The ⁴F terms of f⁹ with contact repulsion: a test of Hund's first rule by pair counting

Nine spin-½ fermions occupy the 14 states of one l = 3 shell, without spin–orbit coupling. With n_λ the number of pairs of orbital angular momentum λ,
H = 100 n₀ + 27 n₂ + 18 n₄ + 23 n₆,
scaled and rounded from a contact repulsion. Bound E, the lowest of the four ⁴F terms, and compare it with the term that Hund's rules pick.

Bounds are rounded outwards (lower ones down, upper ones up), and the distance to Hund's term up. Gaps and percentages come from the printed numbers.

Hund's term ⁶H occurs once and contains the determinant with m = 3, …, −3 up and m = 3, 2 down. That has n₀ = 2/7, n₁ = 27/7, n₂ = 10/7, n₃ = 9, n₄ = 18/7, n₅ = 106/7 and n₆ = 26/7, so E(⁶H) ≈ 198.86.

Minimizing ⟨H⟩ over mean n_λ ≥ 0, under conditions that every state obeys, bounds E from below. Of the 36 pairs, spin 3/2 makes Y = n₁ + n₃ + n₅ = S(S + 1)/2 + 3·9·7/8 = 51/2 triplets. L = 3 fixes X = 2 n₁ + 6 n₂ + 12 n₃ + 20 n₄ + 30 n₅ + 42 n₆ at 12 + 9·7·12 = 768. So E ≥ 189.0, at n₃ = 23/2, n₄ = 21/2 and n₅ = 14. The squares of the charge and spin multipoles of rank k ≤ 6 can't be negative: G_k = 9 + 2 Σ R_k n_λ ≥ 0 and G′_k = 27 + 2 (Σ_(λ odd) − 3 Σ_(λ even)) R_k n_λ ≥ 0, with the 6j symbol R_k = 7(−1)^λ{3 3 λ; 3 3 k}. The five holes form pairs too. In a channel of w = 2λ + 1 (singlet) or 3(2λ + 1) (triplet) states, reordering the operators counts h_λ = n_λ + w(1 − 2·9/14) ≥ 0 of them, so n₀ ≥ 2/7, n₁ ≥ 18/7, n₂ ≥ 10/7, n₃ ≥ 6, n₄ ≥ 18/7, n₅ ≥ 66/7 and n₆ ≥ 26/7. With v particles unpaired (the seniority), the quasi-spin Casimir gives n₀ = (9 − v)(7 − v)/28. The levels divide into 1 with v = 3 and 3 with v = 5, so n₀ ≤ 6/7.

Each step imposes the violated condition that raises the bound most. Only the closest runners-up are named, and bounds come from the unrounded minima.
1. Imposing n₀ ≥ 2/7 gives E ≥ 212.4, at n₀ = 2/7, n₃ ≈ 11.18, n₄ = 143/14 and n₅ = 902/63. In its place, n₆ ≥ 26/7 would give 207.5, G′₄ (which was −15) would give 205.0 and n₂ ≥ 10/7 would give 201.8.
2. Imposing n₆ ≥ 26/7 gives E ≥ 231.0, at n₀ = 2/7, n₃ = 283/18, n₄ = 13/2, n₅ = 88/9 and n₆ = 26/7. In its place, G′₄ (which was −16) would give 230.0, n₂ ≥ 10/7 would give 225.2 and G₂ (which was −16) would give 219.4.
3. Imposing n₂ ≥ 10/7 gives E ≥ 243.8, at n₀ = 2/7, n₂ = 10/7, n₃ = 263/18, n₄ = 71/14, n₅ = 98/9 and n₆ = 26/7. In its place, n₁ ≥ 18/7 would give no gain.
4. Imposing n₁ ≥ 18/7 gains nothing, but moves the minimum to n₀ = 2/7, n₁ = 18/7, n₂ = 10/7, n₃ = 191/18, n₄ = 71/14, n₅ = 776/63 and n₆ = 26/7.
5. G₂ = 9 + (60 n₀ + 45 n₁ + 19 n₂ − 10 n₃ − 30 n₄ − 25 n₅ + 25 n₆)/30 is −13/9 there. Imposing G₂ ≥ 0 gains nothing, but moves the minimum to n₀ = 2/7, n₁ = 7/2, n₂ = 10/7, n₃ = 55/6, n₄ = 71/14, n₅ = 77/6 and n₆ = 26/7.
Now all 19 hold. The linear program's multipliers give a certificate, in which no term after the first is negative in this sector. Using Σ n_λ = 36,
H = 1707/7 + 82 h₀ + 5 h₆ + 9 h₂ − 18 (Y − 51/2) ≥ 1707/7.

The best ⁴F vector in 20 determinants, with n_λ ≈ 0.29, 4.22, 1.53, 8.43, 4.60, 12.85, 4.09, gives E ≤ 246.7. Its excess of 2.9 over 243.8 comes from the certificate's terms (multiplier times value in the unrounded state), led by 5·0.376 for h₆ (65%) and 9·0.0977 for h₂ (30%). The other 5% is rounding. The linear program (2 ms) leaves a gap of 6.1% of 47.9, that vector's distance to ⁶H. For O cubic in the fermion operators, O†O + OO† ≥ 0 has no three-body part. These T1 and T2 conditions (90 ms) raise the bound to 244.4 (gap 4.8%).
So 45.5 ≤ E − E(⁶H) ≤ 47.9, with the lower bound from the run with T1 and T2, whose own certificate isn't printed. The ⁴F terms obey Hund's first rule, as is proved from step 1 on.

Lower and upper bounds on the lowest term of each of these types, measured from ⁶H:
term | how many | linear program | + T1, T2 | at most
⁴S | 1 | 91.8 | 93.3 | 99.8
⁴P | 2 | 44.9 | 44.9 | 49.4
⁴D | 3 | 44.9 | 44.9 | 50.3
⁴F | 4 | 44.9 | 45.5 | 47.9
⁴G | 4 | 44.9 | 46.3 | 51.3
⁴H | 3 | 44.9 | 47.2 | 51.0
⁴I | 3 | 45.1 | 48.4 | 51.8
⁴K | 2 | 46.7 | 49.8 | 51.6
⁴L | 1 | 48.5 | 51.4 | 56.5